Concavity in a coupling for the Ising model in a tilted field on a star with three arms

The bonds ⟨ij⟩ are 1–2, 1–3, 1–4. With Pauli matrices, H = Σ J ZᵢZⱼ − Σ h Xᵢ − Σ b Zᵢ. Bound the lowest eigenvalue E(h) over the whole range given, and at its midpoint the ground-state mean O of dH/dh, which is −Σ Xᵢ.
  (a) J = −1; b = 1; 2 ≤ h ≤ 6
  (b) J = −2; b = 1; 1 ≤ h ≤ 3
  (c) J = −2; b = 1; 2 ≤ h ≤ 4

Bounds are rounded outwards (lower ones down, upper ones up). Percentages come from the rounded numbers as printed.

(a) No off-diagonal element is positive, so by Perron–Frobenius some ground state is nonnegative and has every symmetry. Up to the site permutations (2 3 4) and (2 3), the amplitudes (with their weights) are ψ₁ on ↑↑↑↑ (1), ψ₂ on ↓↑↑↑ (1), ψ₃ on ↑↓↑↑ (3), ψ₄ on ↓↓↑↑ (3), ψ₅ on ↑↓↓↑ (3), ψ₆ on ↓↓↓↑ (3), ψ₇ on ↑↓↓↓ (1), ψ₈ on ↓↓↓↓ (1). The weight w counts the configurations that share an amplitude. H is symmetric for the squared norm Σ wψ², and ⟨H⟩ = Σ wψ(Hψ)/Σ wψ². On the amplitudes, H acts as
  (Hψ)₁ = −7ψ₁ − hψ₂ − 3hψ₃
  (Hψ)₂ = −hψ₁ + ψ₂ − 3hψ₄
  (Hψ)₃ = −hψ₁ − 3ψ₃ − hψ₄ − 2hψ₅
  (Hψ)₄ = −hψ₂ − hψ₃ + ψ₄ − 2hψ₆
  (Hψ)₅ = −2hψ₃ + ψ₅ − hψ₆ − hψ₇
  (Hψ)₆ = −2hψ₄ − hψ₅ + ψ₆ − hψ₈
  (Hψ)₇ = −3hψ₅ + 5ψ₇ − hψ₈
  (Hψ)₈ = −3hψ₆ − hψ₇ + ψ₈

For any positive ψ, the lowest level is a weighted average of the entry-by-entry ratios Hψ/ψ, as the overlap of ψ with that nonnegative ground state shows. So the least ratio is a lower bound (Barta). Barta's bound at the two ends:
  at h = 2, ψ = (50, 14, 22, 9, 10, 6, 5, 5) gives Hψ = (−510, −140, −224, −87, −100, −60, −45, −41) and E ≥ −51/5 = −10.2
  at h = 6, ψ = (58, 37, 44, 33, 34, 30, 27, 28) gives Hψ = (−1420, −905, −1086, −813, −836, −738, −645, −674) and E ≥ −543/22 ≥ −24.69
A minimum of linear functions is concave, so in between E lies above the chord through these bounds: E ≥ −2.955 − 3.6225h.

The trial state (14, 7, 9, 6, 6, 5, 4, 4) gives
  E ≤ [−1372 + 49 − 729 + 108 + 108 + 75 + 80 + 16 + (−476 − 224 − 864 − 468 − 486 − 330 − 88 − 76)h]/(196 + 49 + 243 + 108 + 108 + 75 + 16 + 16) = (−1665 − 3012h)/811,
so −17.445 ≤ E(4) ≤ −16.9. The midpoint's ground state is a trial state at both ends, so E(midpoint ± s) ≤ E(midpoint) ± sO. Thus (−24.69 + 16.9)/2 ≤ O ≤ (−16.9 + 10.2)/2, or −3.895 ≤ O ≤ −3.350. Numerically (uncertified) E(4) ≈ −16.915 and O ≈ −3.713, so the range is 15% of |O|.

(b) Now
  (Hψ)₁ = −10ψ₁ − hψ₂ − 3hψ₃
  (Hψ)₂ = −hψ₁ + 4ψ₂ − 3hψ₄
  (Hψ)₃ = −hψ₁ − 4ψ₃ − hψ₄ − 2hψ₅
  (Hψ)₄ = −hψ₂ − hψ₃ + 2ψ₄ − 2hψ₆
  (Hψ)₅ = −2hψ₃ + 2ψ₅ − hψ₆ − hψ₇
  (Hψ)₆ = −2hψ₄ − hψ₅ − hψ₈
  (Hψ)₇ = −3hψ₅ + 8ψ₇ − hψ₈
  (Hψ)₈ = −3hψ₆ − hψ₇ − 2ψ₈

Barta's bound at the two ends:
  at h = 1, ψ = (59, 5, 10, 2, 2, 1, 1, 1) gives Hψ = (−625, −45, −105, −13, −18, −7, 1, −6) and E ≥ −625/59 ≥ −10.60
  at h = 3, ψ = (60, 15, 27, 11, 13, 9, 7, 8) gives Hψ = (−888, −219, −399, −158, −184, −129, −85, −118) and E ≥ −74/5 = −14.8
The chord gives E ≥ −8.5 − 2.1h.

The trial state (13, 2, 4, 1, 1, 1, 0, 0) gives
  E ≤ [−1690 + 16 − 192 + 6 + 6 + (−182 − 32 − 192 − 24 − 27 − 9)h]/(169 + 4 + 48 + 3 + 3 + 3) = (−1854 − 466h)/230,
so −12.700 ≤ E(2) ≤ −12.11. The ends then give (−14.8 + 12.11) ≤ O ≤ (−12.11 + 10.6), or −2.690 ≤ O ≤ −1.510. Numerically E(2) ≈ −12.181 and O ≈ −2.097, so the range is 56% of |O|.

(c) Now
  (Hψ)₁ = −10ψ₁ − hψ₂ − 3hψ₃
  (Hψ)₂ = −hψ₁ + 4ψ₂ − 3hψ₄
  (Hψ)₃ = −hψ₁ − 4ψ₃ − hψ₄ − 2hψ₅
  (Hψ)₄ = −hψ₂ − hψ₃ + 2ψ₄ − 2hψ₆
  (Hψ)₅ = −2hψ₃ + 2ψ₅ − hψ₆ − hψ₇
  (Hψ)₆ = −2hψ₄ − hψ₅ − hψ₈
  (Hψ)₇ = −3hψ₅ + 8ψ₇ − hψ₈
  (Hψ)₈ = −3hψ₆ − hψ₇ − 2ψ₈

Barta's bound at the two ends:
  at h = 2, ψ = (53, 9, 17, 5, 6, 4, 3, 3) gives Hψ = (−650, −100, −208, −58, −70, −38, −18, −36) and E ≥ −650/53 ≥ −12.27
  at h = 4, ψ = (33, 11, 18, 9, 10, 8, 6, 8) gives Hψ = (−590, −196, −320, −162, −180, −144, −104, −136) and E ≥ −18
The chord gives E ≥ −6.54 − 2.865h.

The trial state (15, 4, 7, 3, 3, 2, 1, 2) gives
  E ≤ [−2250 + 64 − 588 + 54 + 54 + 8 − 8 + (−375 − 96 − 504 − 135 − 153 − 66 − 11 − 14)h]/(225 + 16 + 147 + 27 + 27 + 12 + 1 + 4) = (−2666 − 1354h)/459,
so −15.135 ≤ E(3) ≤ −14.65. The ends then give (−18 + 14.65) ≤ O ≤ (−14.65 + 12.27), or −3.350 ≤ O ≤ −2.380. Numerically E(3) ≈ −14.694 and O ≈ −2.885, so the range is 34% of |O|.